Two electrons in H₇⁵⁺, with neighbouring nuclei 0.4 bohr apart

Nuclei of charges 1, 1, 1, 1, 1, 1 and 1 are fixed with the last six 0.4 bohr from the first, along ±x, ±y and ±z. In atomic units and in the continuum, an electron has h = −∇²/2 − Σ Zₖ/rₖ. Bound the lowest level E of H = h₁ + h₂ + 1/r₁₂.

Final and intermediate bounds are rounded outwards (lower ones down, upper ones up). Gaps come from the printed bounds.

1. The united atom. Sharing the kinetic energy and the repulsion as 1/7, 1/7, 1/7, 1/7, 1/7, 1/7, 1/7 makes H an average of ions of charge 7. Their bare ground state has ⟨r₁₂⟩ = 5/16, so Bazley's projection gives E ≥ −49 + min(16/5, 147/8) = −45.8.

2. The two lowest levels e₁ and e₂ of h. With K = (κ² − ∇²)/2, each 1/rₖ is K/κ on e^(−κrₖ) and at most K/(2κ) on its K-orthogonal complement (Coulomb Sturmians). In K's inner product their normalized overlap is S = (1 + κd)e^(−κd) at distance d. So h's nth level is at least −κ²/2 if Σ Zₖ + λₙ ≤ 2κ, where λₙ is the nth largest eigenvalue of SₖₗZₗ.
At κ = 4.85, S is at most 0.4225 (d = 0.4), 0.2409 (d = 0.4√2) and 0.1008 (d = 0.8), and λ₁ is at most the largest row sum with the weights 1, 0.67, 0.67, 0.67, 0.67, 0.67, 0.67:
nucleus 1: 1 + 4.02·0.4225 ≤ 2.699
nuclei 2, 3, 4, 5, 6 and 7: 1 + (0.4225 + 2.68·0.2409 + 0.67·0.1008)/0.67 ≤ 2.695
As 7 + 2.699 ≤ 2·4.85, e₁ ≥ −4.85²/2 ≥ −11.77.
At κ = 4.31, S, rounded up by less than 0.001, is 0.486, 0.301 and 0.142, and by interlacing λ₂ is at most the largest absolute row sum after subtracting 0.485 from every S:
nucleus 1: 0.515 + 6·0.001 = 0.521
nuclei 2, 3, 4, 5, 6 and 7: 0.515 + 0.001 + 4·0.185 + 0.344 = 1.6
As 7 + 1.6 ≤ 2·4.31, e₂ ≥ −9.29. Without repulsion, E ≥ −2·11.77 = −23.54.

3. Projecting on the unknown orbital. With Δ = e₂ − e₁, the dipole sum rule limits each coordinate's variance in h's ground state to 1/(2Δ), so ⟨r₁₂⟩ ≤ √(3/Δ) for two electrons in it. Bazley's bound 2e₁ + min(√(Δ/3), Δ) rises with both levels, so their lower bounds may stand in.
E ≥ −2·11.77 + min(√(2.48/3), 2.48) ≥ −22.64.

4. A trial state. Put both electrons in (1 + s)e^(−s) at nucleus 1, with s = 4.3r. Its kinetic energy is (3/14)·4.3², its self-repulsion is (5373/12544)·4.3, and its potential is 4.3·v(s), with v = 1/s − (1/s + 19/14 + 5s/7 + s²/7)e^(−2s).
Charge 1 at the centre: v = 9/14.
Charge 6 at distance 0.4: s = 1.72 and v ≥ 0.46629.
So E ≤ (3/7)·4.3² − 8.6·(9/14 + 6·0.46629) + (5373/12544)·4.3 ≤ −19.82.

Result: −22.64 ≤ E ≤ −19.82. Relative to the trial state's total binding, 19.82, the gaps are 131% (united atom), 18.8% (no repulsion) and 14.2% (sum rule). A Gaussian basis gives e₁ ≈ −10.94 and e₂ ≈ −5.55 (uncertified), with which step 3 would give −20.54.

Second case. Nuclei of charges 1, 1, 1, 1, 1, 1 and 1 are fixed with the last six 0.6 bohr from the first, along ±x, ±y and ±z.

1. The united atom. As in the last case.

2. The two lowest levels e₁ and e₂ of h.
At κ = 4.45, S is at most 0.2542 (d = 0.6), 0.1095 (d = 0.6√2) and 0.0305 (d = 1.2), and λ₁ is at most the largest row sum with the weights 1, 0.59, 0.59, 0.59, 0.59, 0.59, 0.59:
nucleus 1: 1 + 3.54·0.2542 ≤ 1.900
nuclei 2, 3, 4, 5, 6 and 7: 1 + (0.2542 + 2.36·0.1095 + 0.59·0.0305)/0.59 ≤ 1.900
As 7 + 1.900 ≤ 2·4.45, e₁ ≥ −4.45²/2 ≥ −9.91.
At κ = 4.27, S, rounded up by less than 0.001, is 0.275, 0.124 and 0.037, and by interlacing λ₂ is at most the largest absolute row sum after removing nucleus 1:
nuclei 2, 3, 4, 5, 6 and 7: 1 + 4·0.124 + 0.037 = 1.533
As 7 + 1.533 ≤ 2·4.27, e₂ ≥ −9.12. Without repulsion, E ≥ −2·9.91 = −19.82.

3. Projecting on the unknown orbital.
E ≥ −2·9.91 + min(√(0.79/3), 0.79) ≥ −19.31.

4. A trial state. Put both electrons in (1 + s)e^(−s) at nucleus 1, with s = 3.4r. Its kinetic energy is (3/14)·3.4², its self-repulsion is (5373/12544)·3.4, and its potential is 3.4·v(s), with v = 1/s − (1/s + 19/14 + 5s/7 + s²/7)e^(−2s).
Charge 1 at the centre: v = 9/14.
Charge 6 at distance 0.6: s = 2.04 and v ≥ 0.42427.
So E ≤ (3/7)·3.4² − 6.8·(9/14 + 6·0.42427) + (5373/12544)·3.4 ≤ −15.27.

Result: −19.31 ≤ E ≤ −15.27. Relative to the trial state's total binding, 15.27, the gaps are 200% (united atom), 29.8% (no repulsion) and 26.5% (sum rule). A Gaussian basis gives e₁ ≈ −8.47 and e₂ ≈ −4.99 (uncertified), with which step 3 would give −15.86.